Three bosons in a lattice of four wells, in one dimension

Three bosons (ħ = m = 1) move in the continuum between hard walls at x = ±4, in the potential v(x) = cos(πx). They have the Rydberg-dressed repulsion w(r) = 1/[1 + r⁶]. E is the lowest level, and E′ the second level.

Bounds, including those on one-particle levels, are rounded outwards (lower ones down, upper ones up). Gaps come from the printed numbers.

The lowest one-particle levels are:
orbital | free wavenumber | energy to first order in v | certified at least
1 | (1/8)π | 0.077 + 0 | −0.029
2 | (1/4)π | 0.308 + 0 | 0.178
3 | (3/8)π | 0.694 + 0 | 0.489
4 | (1/2)π | 1.234 − 0.500 | 0.709
Dropping w gives E ≥ −3 × 0.029 = −0.087.

A preliminary trial state gives E ≤ 0.55. Bazley's inequality w ≥ P[P(w + c)⁻¹P]⁻¹P − c holds for any projection P and shift c > 0. If P keeps the orbital products with energy under the cutoff 0.55 + 3c, all others stay at or above 0.55, and a finite matrix gives the bound. Projected singly, the pairs in the orbitals (1,1,1), even or odd under exchange, would trade means for harmonic means:
pair | number | ⟨w⟩ | 1/⟨1/(w + 0.2)⟩ − 0.2
(1,1) even | 3 | 0.375 | 0.134
First order is about −0.087 + 3 × 0.375 ≈ 1.038. The cutoff 1.15 keeps eleven states and gives 0.416. The best trial state's main configurations in the first eight orbitals have these uncertified weights.
orbitals | energy | in that matrix's lowest state | in the best trial state
(1,1,1) | −3 × 0.029 = −0.087 | 0.6959 | 0.5562
(1,1,3) | −2 × 0.029 + 0.489 = 0.431 | 0.1861 | 0.2308
(1,2,2) | −0.029 + 2 × 0.178 = 0.327 | 0.1128 | 0.1543
(2,3,4) | 0.178 + 0.489 + 0.709 = 1.376 | left out | 0.0244
(1,4,4) | −0.029 + 2 × 0.709 = 1.389 | left out | 0.0145
(1,2,4) | −0.029 + 0.178 + 0.709 = 0.858 | under 0.0001 | 0.0057
(3,3,3) | 3 × 0.489 = 1.467 | left out | 0.0055
all others | – | 0.0052 | 0.0086

Rayleigh–Ritz gives upper bounds, and gaps are relative to w's effect, 0.632.
c | cutoff | states | lower | upper | gap | time
0.2 | 1.15 | 11 | 0.41 | 0.63 | 35% | 40 ms
1 | 3.55 | 36 | 0.532 | 0.550 | 2.8% | 40 ms
3 | 9.55 | 132 | 0.5437 | 0.5454 | 0.27% | 60 ms
7 | 21.55 | 432 | 0.54480 | 0.54503 | 0.036% | 0.14 s
15 | 45.55 | 1304 | 0.544956 | 0.544969 | 0.0021% | 1.4 s
So 0.544956 ≤ E ≤ 0.544969. The trial state has ⟨Σw⟩ ≈ 0.356 and largest natural occupations 2.467, 0.352, 0.122, 0.056.

The same method encloses the other states.
state | bound without w | main orbitals and weight | lower | upper | minus E
second level | 0.120 | (1,1,2), 47% | 0.796224 | 0.796238 | [0.251255, 0.251282]
third level | 0.327 | (1,2,4), 31% | 1.059040 | 1.059053 | [0.514071, 0.514097]

Other repulsions give:
w | E | E′ − E
0.1/[1 + r⁶] | [0.01809, 0.01811] | [0.22574, 0.22578]
0.25/[1 + r⁶] | [0.14856, 0.14860] | [0.24240, 0.24248]
0.5/[1 + r⁶] | [0.31711, 0.31721] | [0.24930, 0.24949]
1.5/[1 + r⁶] | [0.69041, 0.69074] | [0.26452, 0.26523]